Quantum bond vibrations in a C₁₈H₁₂⁻ skeleton with one four-membered ring, one six-membered ring and two seven-membered rings

In a Su–Schrieffer–Heeger model without Coulomb terms, 19 π electrons in all, each of spin ½, move on 18 carbon atoms, bonded along 1–2–3–4–5–6–7–8–9–10–11–12–6, 1–18–17–5, 4–7, 9–16–15–14–13–10. The one-electron matrix h has −t on each of the 21 bonds, and each t is the coordinate of its own untruncated oscillator, with the potential (t − 1)²/κ and the quantum ω. In units of an unstrained bond's hopping, κ = 0.6 and ω = 0.1. Enclose the ground energy E, counted from the free oscillators' zero-point energy.

Bounds are rounded outwards (lower ones down, upper ones up), and both terms of a bond's energy are rounded so as to lower it. The tables' gaps come from the printed numbers.

At t = 1, det(x + h) = x¹⁸ − 21x¹⁶ + 178x¹⁴ − 792x¹² − 4x¹¹ + 2016x¹⁰ + 40x⁹ − 2992x⁸ − 144x⁷ + 2512x⁶ + 232x⁵ − 1084x⁴ − 164x³ + 185x² + 40x − 1. The occupied Hückel levels are −2.542, −2.184, −1.720, −1.499, −1.339, −1.244, −0.912, −0.699, −0.023, 0.282, the last singly, which before rounding give −24.041. A Lewis structure that doubles 1–18, 2–3, 4–7, 5–17, 6–12, 8–9, 10–11, 13–14, at t = 1.6, gives E ≤ −8·2.6 = −20.8.

At any geometry the electrons' energy is at least −tr|X| + μ, with X = h − μ, and tr|X| ≤ tr(A + XA⁻¹X)/2 for every matrix A > 0. That is quadratic in the t's, so H lies above a set of softened harmonic oscillators. For μ = 0 and a diagonal A, each atom adds −A/2. A bond gains −ct², with c the mean of 1/A on its two atoms, and its ground energy is −c/(1 − κc) + (ω/2)(√(1 − κc) − 1).
A = 2.1, as in McClelland's bound, gives E ≥ −18·1.05 − 21(0.6667 + 0.0078) = −33.0645. Better, take A = 2 on the twelve atoms with two bonds and 2.4 on the six atoms with three bonds:
eight bonds of type 2–2: c = 1/2, 1 − κc = 7/10, energy −0.7143 − 0.0082
eight bonds of type 2–3: c = 11/24, 1 − κc = 29/40, energy −0.6322 − 0.0075
five bonds of type 3–3: c = 5/12, 1 − κc = 3/4, energy −0.5556 − 0.0067
So E ≥ −(12·2 + 6·2.4)/2 − 8·0.7225 − 8·0.6397 − 5·0.5623 = −32.9091.

From above, relaxing the bonds to t = 1 + κp, with p the bond order, moves the levels to −3.32, −2.93, −2.34, −2.08, −1.83, −1.70, −1.26, −0.92, −0.12, 0.40, at an elastic cost of 4.292. From the unrounded levels, that determinant gives E ≤ −28.310, and mixing in states with one phonon and one electron–hole pair gives E ≤ −28.384 (60 ms). The tables give upper minus lower bound relative to the upper bound's gain over Hückel, here 4.343. The choice A = |X|, with μ at the Fermi level, makes the inequality exact at one geometry, but here μ lies on the half-filled level, so |X| is singular. The first two rows are worked above, and the last bound is a separate certificate with a full matrix A.
A | E ≥ | gap
a number | −33.0645 | 108%
by number of bonds | −32.9091 | 104%
optimized (40 ms) | −28.794 | 9.4%

The optimized A leaves frequencies of 0.38 to 0.86 times ω. Against the determinant it loses 0.484, 28% of that in the potential's minimum and 72% in zero-point energy, while the phonon admixture gains 0.074. Uncertified:
bonds | relaxed t | mean t in the lower bound
1–2, 3–4, 14–15 | 1.37 | 1.37
1–18, 2–3 | 1.38 | 1.37
4–5 | 1.17 | 1.18
4–7 | 1.31 | 1.29
5–6 | 1.37 | 1.34
5–17, 9–16 | 1.35 | 1.35
6–7 | 1.18 | 1.19
6–12 | 1.31 | 1.31
7–8, 13–14 | 1.40 | 1.40
8–9 | 1.30 | 1.29
9–10 | 1.31 | 1.30
10–11 | 1.26 | 1.27
10–13 | 1.37 | 1.36
11–12 | 1.46 | 1.45
15–16 | 1.42 | 1.41
17–18 | 1.38 | 1.38

one change | range of relaxed t | E ≥, optimized A | E ≤ | gap
ω = 0.03 | as above | −28.532 | −28.334 | 4.6%
ω = 0.3 | as above | −29.413 | −28.503 | 20%
ω = 0.5 | as above | −29.957 | −28.599 | 30%
ω = 1 | as above | −31.165 | −28.785 | 50%
κ = 0.1 | 1.03 to 1.07 | −24.879 | −24.765 | 16%
κ = 0.2 | 1.06 to 1.15 | −25.671 | −25.489 | 13%
κ = 0.3 | 1.09 to 1.22 | −26.456 | −26.213 | 11%
κ = 1.2 | 1.26 to 1.99 | −33.484 | −32.741 | 8.5%
κ = 1.5 | 1.28 to 2.29 | −35.871 | −34.933 | 8.6%